An acceptor in a spherical valence band without spin–orbit coupling in an exchange field

The Luttinger parameters are γ₁ = 1 and γ₂ = γ₃ = 0.1. With spin-1 matrices J, in effective atomic units, H = 0.7p² − 0.3(p·J)² − J_z − 1/r. Enclose E, the lowest level with F_z = L_z + J_z = 1 and odd parity, in the 3D continuum.

Bounds are rounded outwards (lower ones down, upper ones up). Gaps and percentages come from the printed numbers.

The bands' inverse masses are 0.8 and 1.4. At p = 0 the states J_z = 1, 0, −1 have energies −1, 0 and 1, so the lowest edge is E₀ = −1. The kinetic energy is ½p·Gp for a 9×9 matrix G, whose symmetric choice has eigenvalues 0.5 (×3), 1.1 (×5) and 2. The momenta commute, so 0.3iε_abc J_c can be added to G_ab for free, which makes them 0.8 (×8) and 2.6.

The kinetic energy is at least 0.4p², and the sector's lowest Coulomb level has n = 2, so E ≥ −1/(2·0.8·2²) − 1 ≥ −1.1563. From above, the trial function r e^(−λr) with nℓ, m, spin = 2p, 0, 1 has ⟨H⟩ = 0.46λ² − 0.5λ − 1, and λ = 0.54 gives E ≤ −1.1358.

To prove E ≥ ε, show that H − ε has no negative eigenvalue. For a share t of the kinetic energy, write H − ε = [t(p² + λ²)/2 − 1/r] + W. The bracket is diagonal in the Sturmians, which are Coulomb functions with the common exponent λ and ⟨1/r⟩ = 1. Its entries are tλn − 1, with n = radial nodes + ℓ + 1, so only the first few are negative. W is a sum of squares ‖Xψ‖². Projecting each Xψ on a few Sturmians can only lower it, and leaves a finite matrix (Bazley–Fox).

Take t = 0.79, λ = 0.64 and ε = −1.1618, so that W = ½p·(G − 0.79)p + diag(0.000008, 1.000008, 2.000008). Drop the last term, which is positive. Let c₁ to c₉ be ψ's coefficients on (nℓ, m, spin) = (2p, 1, 0), (2p, 0, 1), (3p, 1, 0), (3p, 0, 1), (4p, 1, 0), (4p, 0, 1), (4f, 2, −1), (4f, 1, 0), (4f, 0, 1). The bracket is nonnegative on all others, and on these it gives
  0.0112c₁² + 0.0112c₂² + 0.5168c₃² + 0.5168c₄² + 1.0224c₅² + 1.0224c₆² + 1.0224c₇² + 1.0224c₈² + 1.0224c₉².
Projected on n ≤ 3, the term in p·(G − t)p adds
  0.06969(c₁ + (45/49)c₂ + 0.01531c₃ − 0.3065c₅ − (9√10/98)c₆ + (45√3/49)c₇ − (18√15/49)c₈ + (27√10/98)c₉)²
  + 0.01091(c₂ − 0.08976c₃ + 0.09774c₄ − 0.05677c₅ − 0.2544c₆ + (45√3/94)c₇ − (9√15/47)c₈ + 0.4542c₉)²
  + 0.003096(c₃ + (3/97)c₄ + (√10/5)c₅ + 0.01956c₆ − (16√3/97)c₇ + 0.2555c₈ − 0.1565c₉)²
  + 0.003093(c₄ + (√10/5)c₆ − (4√3/25)c₇ + (8√15/125)c₈ − (6√10/125)c₉)²
  + 0.001600(c₅)²
  + 0.001600(c₆)²
  + 0.01248(c₇ − (16√5/65)c₈ + (4√30/65)c₉)²
  + 0.007163(c₈ − (8√6/97)c₉)²
  + 0.005394(c₉)².
The sum has the diagonal 0.0809, 0.0809, 0.520, 0.520, 1.03, 1.03, 1.22, 1.18, 1.08. Eliminating c₉ down to c₁ gives the pivots 1.08, 1.17, 1.19, 1.03, 1.03, 0.520, 0.520, 0.062, 0.029. With no negative pivots, E ≥ −1.1618.

Now every square is projected on n ≤ N + 1 and ℓ ≤ max ℓ + 1. The upper bound is Rayleigh–Ritz's on n ≤ N, with its own λ, and both are checked in interval arithmetic.
N | max ℓ | functions | λ | t | lower | upper | gap/binding | seconds, given λ
2 | 1 | 2 | 0.6 | 0.79 | −1.1438 | −1.1361 | 0.056 | 0.1
3 | 2 | 4 | 0.6 | 0.77 | −1.1399 | −1.1364 | 0.025 | 0.1
4 | 3 | 9 | 0.8 | 0.43 | −1.13879 | −1.13798 | 0.0059 | 0.09
6 | 5 | 22 | 1 | 0.27 | −1.138419 | −1.138357 | 4.5e-4 | 0.1
8 | 6 | 38 | 1 | 0.27 | −1.138386 | −1.1383699 | 1.2e-4 | 0.1
11 | 7 | 74 | 1.2 | 0.19 | −1.1383750 | −1.13837285 | 1.6e-5 | 0.1
15 | 8 | 118 | 1.5 | 0.12 | −1.13837330 | −1.138373025 | 2.0e-6 | 0.2
21 | 9 | 220 | 1.5 | 0.12 | −1.138373078 | −1.138373039 | 2.8e-7 | 0.4
The binding energy obeys 0.138373039 ≤ E₀ − E ≤ 0.138373078, and relative gaps use its lower end. The earlier lower bounds fall short of the best upper one by 13% (heaviest mass) and 17% (the worked projection).

Keeping only the lowest angular momenta, at N = 11 and the same λ, with t searched afresh:
max ℓ | its weight in ψ at N = 21 (uncertified) | lower | upper
1 | 0.99410 | −1.1457 | −1.1364
3 | 0.00588 | −1.138392 | −1.1383668
5 | 1.4e-5 | −1.1383751 | −1.13837284

The best Ritz function's moments (uncertified), with the first trial's in brackets, are ⟨1/r⟩ ≈ 0.279 (0.270), ⟨r⟩ ≈ 4.50 (4.63), ⟨p²⟩ ≈ 0.314 (0.292), ⟨J_z⟩ ≈ 0.999 (1.00) and ⟨J_z²⟩ ≈ 0.999 (1.00).

Other levels, bounded the same way:
sector | level | lower | upper | level − E ≥ | ≤
F_z = 1, even | 1 | −1.51802 | −1.51799 | −0.37965 | −0.37961
F_z = 0, even | 1 | −1.05804 | −1.05802 | 0.08033 | 0.08036
F_z = 0, odd | 1 | −1.12221 | −1.12219 | 0.01616 | 0.01619

Varying the coefficient of −J_z:
coefficient of −J_z | E₀ | binding at least | at most
0 | 0 | 0.15624 | 0.15626
0.5 | −0.5 | 0.13930 | 0.13931
1 | −1 | 0.13837 | 0.13838
2 | −2 | 0.13776 | 0.13777
4 | −4 | 0.13739 | 0.13740